Lower bounds from smaller clusters, for charges (+2, −2, +2, −1) of masses (10, 5, 2, 1)

Four point charges move in continuous three-dimensional space, with H = Σ pᵢ²/2mᵢ + Σᵢ<ⱼ qᵢqⱼ/rᵢⱼ and ħ = 1. Particles 1 to 4 have charges +2, −2, +2, −1 and masses 10, 5, 2, 1. E is the bottom of the spectrum, at zero total momentum. Labels such as 12 name groups of particles. Bound E by splitting H.

Bounds are rounded outwards (lower ones down, upper ones up). Gaps, and percentages of them, come from the printed numbers.

If H is split into pieces, E is at least the sum of their ground energies. An attraction −g/r with kinetic energy νk²/2, where the momentum k is conjugate to the separation, has the ground energy −g²/(2ν). An isolated pair has ν = 1/mᵢ + 1/mⱼ:
attracting pairs | g | ν | energy alone
12 | 4 | 0.3 | −80/3
14 | 2 | 1.1 | −20/11
23 | 4 | 0.7 | −80/7
34 | 2 | 1.5 | −4/3

Drop the repulsions (13, 24) and divide each particle's kinetic energy equally among its attractions. Rounded down, the pairs get ν₁₂ = 0.15; ν₁₄ = 0.55; ν₂₃ = 0.35; ν₃₄ = 0.75, so E ≥ −½[16/0.15 + 4/0.55 + 16/0.35 + 4/0.75] ≥ −82.494. Better, particle 1 gives all to 12; 2 gives all to 12; 3 gives all to 23; 4 gives 0.5 to 14 and 0.5 to 34. Then ν₁₂ = 0.3; ν₁₄ = ν₂₃ = ν₃₄ = 0.5, and E ≥ −½[16/0.3 + 2 × 4/0.5 + 16/0.5] ≥ −50.667.

At zero total momentum p₁ can be eliminated, and any combination Σcₙpₙ with cⱼ − cᵢ = 1 (and c₁ = 0) is conjugate to the separation of i and j. A semidefinite program picks
k₁₂ = p₂ + 0.533p₃ + 0.354p₄, ν₁₂ = 0.292
k₁₄ = 0.021p₂ + 0.066p₃ + p₄, ν₁₄ = 0.605
k₂₃ = −0.105p₂ + 0.895p₃ + 0.176p₄, ν₂₃ = 0.616
k₃₄ = −0.009p₂ − 0.175p₃ + 0.825p₄, ν₃₄ = 0.643
To three decimals, Σνk² is 0.299p₂² + 0.599p₃² + 1.098p₄² + 0.199p₂·p₃ + 0.2p₂·p₄ + 0.198p₃·p₄, and twice the kinetic energy is 0.3p₂² + 0.6p₃² + 1.1p₄² + 0.2p₂·p₃ + 0.2p₂·p₄ + 0.2p₃·p₄. Unrounded, the latter minus the former is positive semidefinite. So E ≥ −½[16/0.292 + 4/0.605 + 16/0.616 + 4/0.643] ≥ −46.801.

A triple can also keep part of a repulsion. Each takes a positive part of the kinetic form, which fixes its three ν (rounded here, with their shares of the isolated values; the rest of each is spent in triples that lack that pair). Its energy is at least inf (hφ)/φ for its Hamiltonian h and any φ > 0 (Barta). Here log φ is a polynomial of 255 terms in compactified distances, and Bernstein expansions verify the infimum. With optimized shares:
124: potential −1.28/r₁₂ − 1.86/r₁₄ + 1.86/r₂₄, with ν₁₂ = 0.09601 (32%), ν₁₄ = 0.21723 (20%), ν₂₄ = 0.06017 (5.0%). Its pair 12 alone would have −8.532, and the triple is above −8.5757.
123: potential −2.72/r₁₂ − 3.88/r₂₃ + 3.88/r₁₃, with ν₁₂ = 0.2040 (68%), ν₂₃ = 0.4151 (59%), ν₁₃ = 0.1592 (27%). Its pair 12 alone would have −18.13, and the triple is above −18.3097.
234: potential −0.12/r₂₃ − 0.98/r₃₄ + 0.14/r₂₄, with ν₂₃ = 0.1244 (18%), ν₃₄ = 0.7344 (49%), ν₂₄ = 0.2808 (23%). Its pair 34 alone would have −0.6539, and the triple is above −0.6590.
134: potential −0.14/r₁₄ − 1.02/r₃₄ + 0.12/r₁₃, with ν₁₄ = 0.4483 (41%), ν₃₄ = 0.7654 (51%), ν₁₃ = 0.1049 (17%). Its pair 34 alone would have −0.6796, and the triple is above −0.6850.
So E ≥ −8.5757 − 18.3097 − 0.6590 − 0.6850 ≥ −28.230.

From above, the separately calculated fragments 12 + 34 give E ≤ −28.000, which 200 correlated Gaussians don't improve. Relative to that energy:
pieces | E ≥ | gap | seconds
pairs, equal shares | −82.494 | 195% | –
pairs, tuned shares | −50.667 | 81% | –
pairs, mixed momenta | −46.801 | 67% | 0.04
triples | −28.230 | 0.82% | 130
Thus −28.230 ≤ E ≤ −28.000, from the row for triples. Triples close 99% of the gap that pairs leave.

The rest is uncertified. The triples' own trial energies add up to −28.005, so up to about 98% of their gap comes from bounding them, and the rest from the splitting. With the repulsions dropped, the best triples would give about −46.1. The last column is the loss, relative to |E|, of the best splitting without that triple and its copies.
triple | loss without it
124 | 5.8%
123 | 44%
234 | under 0.5%
134 | under 0.5%